Lowest level of an undecomino with free and hard walls

· · · A · ·
· · B C · ·
D E F G H I
J K · · · ·

In the union of these 11 unit squares, a particle has the energy ∫|∇ψ|² + ∮αψ², so that ∂ψ/∂n + αψ = 0 on the boundary. Here α = ∞ (hard, ψ = 0) along the top of A; and α = 0 (free, or Neumann) on every other wall. Bound the lowest eigenvalue λ, in the continuum. Which shared edges matter most to the lower bound?

Bounds are rounded outwards (lower ones down, upper ones up). Gaps and losses come from the printed bounds.

Along a straight run of squares, the energy per unit probability is at least the lowest level of an interval with the same length and end coefficients.

direction | runs | length | α at the ends | level ≥
along x | A | 1 | 0, 0 | 0
along x | BC, JK | 2 | 0, 0 | 0
along x | DEFGHI | 6 | 0, 0 | 0
along y | ACG | 3 | 0, ∞ | 0.2741
along y | BF, DJ, EK | 2 | 0, 0 | 0
along y | H, I | 1 | 0, 0 | 0

No square's two runs are cheaper than B's, so slicing gives only λ ≥ 0.

From above, try a piecewise bilinear ψ with these corner values:

 ·  ·  ·  0  0  ·  ·
 ·  · 14 10  8  ·  ·
20 19 16 14 14 16 16
20 19 18 15 15 16 16
20 20 19  ·  ·  ·  ·

Summed over A to K, ∫|∇ψ|² = (496 + 112 + 160 + 6 + 34 + 52 + 6 + 16 + 0 + 4 + 12)/6 = 449/3 and ∫ψ² = (976 + 6616 + 4840 + 13692 + 11680 + 8956 + 7572 + 8380 + 9216 + 14044 + 13002)/36 = 49487/18. So λ ≤ 2694/49487 ≤ 0.05444.

Hersch's method gives each shared edge its own number p, and adds p∫ψ² over that edge to the energy on one side and −p∫ψ² on the other, which changes nothing in total. Each square then separates into intervals with these Robin coefficients at their ends (α at walls), and λ is at least the lowest square's level. The table gives each interval's two coefficients and its ground state, with rounded constants and coordinates measured within the square, and adds up the exact levels, each rounded down.

square | x ends: ground state | y ends: ground state | level ≥
A | (0, 0): 1 | (−0.984, ∞): sin(0.219(1−y)) | 0.0478
B | (0, 0.31): cos(0.530x) | (−0.217, 0): cosh(0.483(1−y)) | 0.2804 − 0.2337 = 0.0467
C | (−0.31, 0): cosh(0.587(1−x)) | (−0.249, 0.984): sin(0.626(1−y) + 0.57) | −0.3449 + 0.3914 = 0.0465
D | (0, 0.059): cos(0.241x) | (−0.011, 0): cosh(0.105(1−y)) | 0.0578 − 0.0111 = 0.0467
E | (−0.059, 0.212): cos(0.366x + 0.16) | (−0.085, 0): cosh(0.296(1−y)) | 0.1336 − 0.0875 = 0.0461
F | (−0.212, 0.081): cosh(0.394(1−x) + 0.21) | (0, 0.217): cos(0.450y) | −0.1549 + 0.2021 = 0.0472
G | (−0.081, −0.099): cosh(0.428x − 0.19) | (0, 0.249): cos(0.479y) | −0.1829 + 0.2296 = 0.0467
H | (0.099, −0.047): cos(0.216x − 0.43) | (0, 0): 1 | 0.0465
I | (0.047, 0): cos(0.215(1−x)) | (0, 0): 1 | 0.0462
J | (0, 0.036): cos(0.189x) | (0, 0.011): cos(0.105y) | 0.0355 + 0.0109 = 0.0464
K | (−0.036, 0): cosh(0.191(1−x)) | (0, 0.085): cos(0.287y) | −0.0365 + 0.0826 = 0.0461

Hence λ ≥ 0.0461, set by E and K. Subdividing tightens this. Each row below uses the optimal p on its grid for the lower bound, and Rayleigh–Ritz with piecewise biquadratic functions for the upper one. Graded parts grow as 1:3:5:… from both ends.

parts per side | numbers p | functions | lower | upper | gap/upper | time
1 | 12 | 62 | 0.0465 | 0.0499 | 6.8% | 8 ms
2 equal | 68 | 212 | 0.0480 | 0.0495 | 3.0% | 20 ms
4 graded | 312 | 776 | 0.04884 | 0.04926 | 0.85% | 30 ms
8 graded | 1328 | 2960 | 0.04910 | 0.04922 | 0.24% | 0.1 s
16 graded | 5472 | 11552 | 0.049183 | 0.049212 | 0.059% | 0.5 s

The undivided squares give 0.0465 with optimal p. Here one edge at a time is held at p = 0, a plain Neumann cut, and the others are re-optimized. At A–C, E–F, G–H or H–I that leaves only λ ≥ 0. The other cuts cost less:

edge | size of its best p | λ ≥ | loss
B–C | 0.31 | 0.0357 | 0.0108
C–G | 0.25 | 0.0375 | 0.0090
B–F | 0.22 | 0.0383 | 0.0082
E–K | 0.08 | 0.0440 | 0.0025
F–G | 0.08 | 0.0451 | 0.0014
D–E | 0.06 | 0.0452 | 0.0013
J–K | 0.04 | 0.0461 | 0.0004
D–J | 0.01 | 0.0465 | <0.0001